A sum of squares for two coupled anharmonic coordinates

(a) A particle in two dimensions has H = −∇² + V with V = 4x⁴ + 4y⁴ − 4x²y − 2x² (ħ²/2m = 1). E₀ is its lowest energy. Enclose E₀ between a sum of squares and a Gaussian.
(b) As in (a), with V = 4x⁴ + 9y⁴ − 4x²y − 2x².

Bounds are rounded outwards (lower ones down, upper ones up). Gaps and percentages come from the rounded numbers as printed.

(a) For any real vector field W, H = ΣAᵢ†Aᵢ + U with Aᵢ = ∂ᵢ + Wᵢ and U = V + div W − |W|². So E₀ ≥ min U.

W = (x, y) has div W = 2 and |W|² = x² + y², so
  U = 4x⁴ + 4y⁴ − 4x²y − 3x² − y² + 2
    = 4(x² − y²/8 − y/4 − 1/2)² + (63/16)(y² − 2y/63 − 20/63)² + (xy − x)² + (47/63)(y − 34/47)² + 10/47
and E₀ ≥ 10/47 > 0.21.

W = (x, 3y/2 − 1/2) has div W = 5/2 and |W|² = x² + 9y²/4 − 3y/2 + 1/4, so
  U = 4x⁴ + 4y⁴ − 4x²y − 3x² − 9y²/4 + 3y/2 + 9/4
    = 4(x² − y/2 − 3/8)² + 4(y² − 13/32)² + 263/256
and E₀ ≥ 263/256 > 1.02.

W = (x, 2y − x²) has div W = 3 and |W|² = x⁴ − 4x²y + x² + 4y², so
  U = 3x⁴ + 4y⁴ − 3x² − 4y² + 3
    = 3(x² − 1/2)² + 4(y² − 1/2)² + 5/4
and E₀ ≥ 5/4 = 1.25.

Upper bound. Let ψ² be Gaussian with variances (α, β) and mean (0, y₀), so that its kinetic energy is 1/(4α) + 1/(4β). Here ⟨V⟩ = 12α² + 4y₀⁴ + 24y₀²β + 12β² − 4y₀α − 2α. With α = 1/4, β = 1/4 and y₀ = 0, E₀ ≤ (1 + 1) + (3/4 + 3/4 − 1/2) = 3.

So 1.25 ≤ E₀ ≤ 3.00, a gap of 50% of the zero-point energy (3.52). Numerically (uncertified) E₀ ≈ 2.773. On the same scale the lower bounds 0.21, 1.02 and 1.25 miss it by 73%, 50% and 43%, and the upper by 6.4%.

(b) W = (x, y) has div W = 2 and |W|² = x² + y², so
  U = 4x⁴ + 9y⁴ − 4x²y − 3x² − y² + 2
    = 4(x² − y²/4 − y/4 − 7/16)² + (35/4)(y² − y/35 − 23/140)² + 2(xy − x/2)² + (26/35)(y − 67/104)² + 287/416
and E₀ ≥ 287/416 > 0.68.

W = (x, 2y − 1/3) has div W = 3 and |W|² = x² + 4y² − 4y/3 + 1/9, so
  U = 4x⁴ + 9y⁴ − 4x²y − 3x² − 4y² + 4y/3 + 26/9
    = 4(x² − y²/12 − 5y/12 − 5/12)² + (323/36)(y² − 5y/323 − 5/17)² + (2/3)(xy − x/2)² + x²/6 + (98/323)(y − 19/84)² + 101/72
and E₀ ≥ 101/72 > 1.40.

W = (x, 2y − x²) has div W = 3 and |W|² = x⁴ − 4x²y + x² + 4y², so
  U = 3x⁴ + 9y⁴ − 3x² − 4y² + 3
    = 3(x² − 1/2)² + 9(y² − 2/9)² + 65/36
and E₀ ≥ 65/36 > 1.80.

Upper bound. Here ⟨V⟩ = 12α² + 9y₀⁴ + 54y₀²β + 27β² − 4y₀α − 2α. With α = 1/4, β = 1/6 and y₀ = 1/15, E₀ ≤ (1 + 3/2) + (3/4 + 17779/22500 − 1/15 − 1/2) = 39077/11250 < 3.48.

So 1.80 ≤ E₀ ≤ 3.48, a gap of 43% of the zero-point energy (3.92). Numerically (uncertified) E₀ ≈ 3.334. On the same scale the lower bounds 0.68, 1.40 and 1.80 miss it by 68%, 49% and 39%, and the upper by 3.7%.